Bounds from concavity in the spinless t–V model on a chain with four-rings, hexagons and four sites per cell at n = 1/2

Spinless fermions move on an infinite one-dimensional lattice with sites A, B, C and D in each cell. Each cell's bonds, with the far end's cell offset in brackets, are of three types:
  α: A–B, C–D
  β: A–C, B–D
  γ: B–D(1), C–A(1)
Each site has three bonds.

  H = Σ_bonds [−t T_ij + V q_i q_j],

with T_ij = c†_i c_j + h.c. and q_i = n_i − ½. Here t = 1 and V = 2. There are n = 1/2 fermions per site, or 2 per cell, and e is the ground-state energy per site. What do energy bounds at other values of V prove about w = ⟨∂H/∂V⟩ per site, in any ground state at V = 2?

Bounds on e and w are rounded outwards (lower ones down, upper ones up). Gaps come from the printed numbers.

Here w = 0.5⟨q_i q_j on α bonds⟩ + 0.5⟨q_i q_j on β bonds⟩ + 0.5⟨q_i q_j on γ bonds⟩, averaged over equivalent terms. The ground state at V = 2 is a trial state at any other V, so e(V) ≤ e(2) + (V − 2)w. A lower bound at a larger V therefore limits w from below, and one at a smaller V from above.

Lower bounds come from Anderson's argument. In a symmetry-averaged state equivalent terms have equal means, so one cell of H has the same mean as any cluster operator h with the same total coefficient for each type of term. That mean is at least the lowest level of h over all particle numbers. All sites are equivalent. The coefficients are optimized on the sites A0 B0 C0 D0 A1 D1, and then on A0 B0 C0 D0 A1 B1 C1 D1 A2 B2 C2 D2 A3, in 7 s a point. Sites are named by position, so B1 is site B of cell 1. Upper bounds are from matrix-product states of bond dimension up to 56. The gap between the two is given relative to the energy that the upper bound gains over uncorrelated sites, filled at random. These have energy 0.

At V = 2, with sites numbered from 1 as listed, the coefficients on six sites round to
  h = −2(T_12 + T_34)/2 − 2(T_13 + T_24)/2 − 2(T_26 + T_35)/2 + 4(q_1 q_2 + q_3 q_4)/2 + 4(q_1 q_3 + q_2 q_4)/2 + 4(q_2 q_6 + q_3 q_5)/2.
With 0, 1, 2, … fermions the lowest levels are about 3.00, −1.73, −4.727, −4.28, −4.727, −1.73, 3.00. The proved minimum gives e ≥ −4.7268/4 = −1.1817.

At V = 4, the coefficients on six sites round to
  h = −2(T_12 + T_34)/2 − 2(T_13 + T_24)/2 − 2(T_26 + T_35)/2 + 8(q_1 q_2 + q_3 q_4)/2 + 8(q_1 q_3 + q_2 q_4)/2 + 8(q_2 q_6 + q_3 q_5)/2.
The levels are about 6.00, −1.37, −7.058, −5.58, −7.058, −1.37, 6.00. The proved minimum gives e ≥ −7.0576/4 = −1.7644.

The table's other lower bounds, including all those on 13 sites, come from separate certificates that are not shown. Unless stated otherwise, what follows uses the better lower bound in each row.
V | lower bound, 6 sites | lower bound, 13 sites | upper bound | gap
0 | −0.8091 | −0.7887 | – | –
0.5 | −0.8757 | −0.8471 | – | –
1 | −0.9607 | −0.9159 | −0.9049 | 1.2%
1.5 | −1.0633 | −0.9988 | – | –
2 | −1.1817 | −1.1006 | −1.0814 | 1.8%
3 | −1.4560 | −1.3656 | – | –
4 | −1.7644 | −1.6822 | −1.6789 | 0.20%
6 | −2.4357 | −2.3730 | – | –
8 | −3.1420 | −3.0929 | – | –

The chords from V = 2 are:
  to 0: w ≤ (−1.0814 + 0.7887)/2 ≤ −0.146
  to 0.5: w ≤ (−1.0814 + 0.8471)/1.5 ≤ −0.156
  to 1: w ≤ (−1.0814 + 0.9159) ≤ −0.165
  to 1.5: w ≤ (−1.0814 + 0.9988)/0.5 ≤ −0.165
  to 3: w ≥ (−1.3656 + 1.0814) ≥ −0.285
  to 4: w ≥ (−1.6822 + 1.0814)/2 ≥ −0.301
  to 6: w ≥ (−2.3730 + 1.0814)/4 ≥ −0.323
  to 8: w ≥ (−3.0929 + 1.0814)/6 ≥ −0.336
So −0.285 ≤ w ≤ −0.165, from V = 3 and 1. The trial state has −0.221 (uncertified). With six sites the range is −0.339 to −0.137.

At V = 1 the best chords go to 1.5 and 0: w ≥ (−0.9988 + 0.9049)/0.5 ≥ −0.188 and w ≤ (−0.9049 + 0.7887) ≤ −0.116, against −0.145 in the trial state.
At V = 4 the best chords go to 6 and 3: w ≥ (−2.3730 + 1.6789)/2 ≥ −0.348 and w ≤ (−1.6789 + 1.3656) ≤ −0.313, against −0.334 in the trial state.
Thus w falls by at least 0.125 from V = 1 to 4. Concavity also fills in the table: e(2.5) is at least the average of −1.1006 and −1.3656, so at least −1.2331, and at most −1.0814 + 0.5 × (−0.165) ≤ −1.1639.